Quantum Max Cut on a graph with 7 vertices and 11 edges

On 7 qubits, hᵢⱼ = (1 − SWAPᵢⱼ)/2 projects on a singlet. Bound the top eigenvalue λ of Σ hᵢⱼ over the 11 edges 1–2, 1–6, 2–3, 2–4, 2–6, 3–4, 4–5, 4–6, 4–7, 5–6, 6–7.

Bounds are rounded outwards (lower ones down, upper ones up). Percentages come from the printed bounds, and the share of λ that the matching achieves is rounded down.

Any state's score bounds λ from below. A maximum cut, {1,2,3,5,7} | {4,6}, misses 1–2, 2–3, 4–6, and scores 8/2 as a product state. Singlets on the matching 2–3, 4–7, 5–6 leave 1/4 on the other edges, and score 3 + 8/4 = 5.

From above, a star of d edges has Σh ≤ (d+1)/2, so the positive parts of 2⟨h⟩ − 1 form a fractional matching. Its dual, yᵢ + yⱼ ≥ 1 with y = 1 on {2,4,6} (0 elsewhere), gives λ ≤ (11 + 3)/2 = 7.

Squares of Hermitian operators are nonnegative, and expand by h² = h and {hᵢⱼ, hᵢₖ} = (hᵢⱼ + hᵢₖ − hⱼₖ)/2. Images are under the 4 symmetries generated by (5 7) and (1 3)(4 6).
  (3 − 2(h₁₂ + h₁₆ + h₂₆))² = 9 − 6(h₁₂ + h₁₆ + h₂₆), weight 1, 2 images
  (3 − 2(h₄₅ + h₄₆ + h₅₆))² = 9 − 6(h₄₅ + h₄₆ + h₅₆), weight 1, 2 images
The weighted sum is ≥ 0, with constant 2×9 + 2×9 = 36. Each coefficient of −h should reach 6:
  1–2, 2–3: 6
  1–6, 3–4: 6
  2–4, 2–6: 6
  4–5, 4–7, 5–6, 6–7: 6
  4–6: 2×6 = 12
So λ ≤ 36/6 = 6.

Diagonalization certifies 5.66308 ≤ λ ≤ 5.66309. Measured from the lower end, the stars are 24% off and these squares 5.9%. At level k of a hierarchy, a semidefinite program finds the best sum of squares of degree-k polynomials in Paulis or swaps:
  Pauli level 1 (10 moments): λ ≤ 7.2501, 28% off
  swap level 1 (47 moments): λ ≤ 5.7636, 1.8% off
  Pauli level 2 (47 moments): λ ≤ 5.6751, 0.21% off
  swap level 2 (81 moments, 0.3 s): λ ≤ 5.66309, <0.001% off

Uncertified ⟨h⟩ at swap level 1 (in brackets, the top eigenstate), for one edge of each symmetry class: 0.69 (0.72) on 1–2, 0.47 (0.40) on 1–6, 0.30 (0.26) on 2–4, 0.69 (0.71) on 4–5, 0.07 (0.02) on 4–6.

Total spin 7/2 scores 0. For each lower total spin S, the top eigenvalue, and its bound from swap level 1 with ⟨hS²⟩ = S(S+1)⟨h⟩ imposed:
  S = 5/2, irrep [6,1], dimension 7 − 1 = 6: x/2 ≈ 3.118, where x² − 8x + 11 = 0; bound 3.119
  S = 3/2, irrep [5,2], dimension 21 − 7 = 14: 5.096; bound 5.105
  S = 1/2, irrep [4,3], dimension 35 − 21 = 14: 5.663; bound 5.720
Only S = 1/2 has a bound reaching λ.

By the printed squares alone, the matching achieves 5/6 ≥ 83.3% of λ.